Levels of a spiked oscillator, bounded by its classical partition function

In the continuum in three dimensions, H = −∇² + V(r) (ħ = 1, mass ½), with V(r) = r² + 10/r^(5/2). Bound the lowest level E for ℓ = 0, 1, 2, 4, 5, 8 and 10, from integrals of the Boltzmann factor e^(−tV). Errors, in brackets, are relative to the kinetic energy.

Bounds are rounded outwards (lower ones down, upper ones up). Errors come from the printed numbers, unless stated otherwise.

Dividing out r^ℓ makes each of these levels a ground state in D = 3 + 2ℓ dimensions. There the classical partition function is Z = cJ/t^(D/2), with J = ∫r^(D−1) e^(−tV) dr and c = 2^(1−D)/Γ(D/2). Golden–Thompson gives e^(−tE) ≤ Z for every t (Symanzik's bound). One can instead bound the kinetic energy by the density's entropy (log-Sobolev), and then use Gibbs' variational principle. That raises the bound to E ≥ (D ln(e/2) − ln Z)/t, which is exact for an oscillator. For comparison, Hardy's inequality gives E ≥ min[V + 0.25(D − 2)²/r²]. From above, ψ = e^(−tV/2) has the energy ⟨V⟩ + 0.25t²⟨V′²⟩, where V′ = 2r − 25/r^(7/2). Integrals are enclosed in interval arithmetic, and errors are measured from the middle of a validated node count's interval.

For ℓ = 0, D = 3, c = 1/(2√π) and 7.735 < E < 7.736, with a kinetic energy near 1.14.
- Hardy's inequality gives the minimum of V + 0.25/r², at r ≈ 1.8, so E ≥ 5.61 (186%).
- Symanzik, at t = 2.5: J ≈ 1.713×10⁻⁶ and ln Z ≈ −15.917, so E ≥ 6.36 (121%).
- Log-Sobolev, at t = 1.6: J ≈ 0.0003219, so tE is at least about 0.921 + 10.012, and E ≥ 6.83 (79%). Numerically, Gibbs' step causes 36% of the unrounded error.
- The trial state, at t = 0.63: ⟨V⟩ ≈ 6.662 and ⟨V′²⟩ ≈ 13.309, so E ≤ 7.99 (22%).

The log-Sobolev bound in the other sectors:
ℓ | c | t | J | ln Z | lower
1 | 1/(12√π) | 1.4 | 0.003996 | −9.421 | 7.82 (30%)
2 | 1/(120√π) | 1.3 | 0.03160 | −9.733 | 9.13 (10%)
4 | 1/(30240√π) | 1.13 | 2.7305 | −10.5570 | 12.329 (1.5%)
5 | 1/(665280√π) | 1.1 | 22.008 | −11.5084 | 14.088 (0.68%)
8 | 1/(17643225600√π) | 1.04 | 20130.1 | −14.62861 | 19.6719 (0.091%)
10 | 1/(28158588057600√π) | 1.03 | 2446130 | −17.17115 | 23.5230 (0.032%)

The other two lower bounds, the trial state's upper bound, and the true level with its uncertified kinetic energy:
ℓ | Hardy | Symanzik | trial state | E between | ⟨T⟩
1 | 6.22 (124%) | 6.96 (81%) | 8.67 (20%) | 8.330 and 8.331 | 1.70
2 | 7.32 (80%) | 7.77 (63%) | 9.72 (12%) | 9.403 and 9.404 | 2.61
4 | 10.36 (43%) | 9.85 (53%) | 12.57 (3.5%) | 12.4016 and 12.4017 | 4.79
5 | 12.10 (34%) | 11.04 (52%) | 14.25 (2.1%) | 14.1281 and 14.1282 | 5.89
8 | 17.66 (22%) | 14.92 (52%) | 19.709 (0.32%) | 19.68022 and 19.68023 | 9.10
10 | 21.5 (18%) | 17.6 (53%) | 23.539 (0.11%) | 23.52660 and 23.52661 | 11.2

Hardy beats Symanzik for ℓ = 4, 5, 8 and 10, but never beats log-Sobolev here.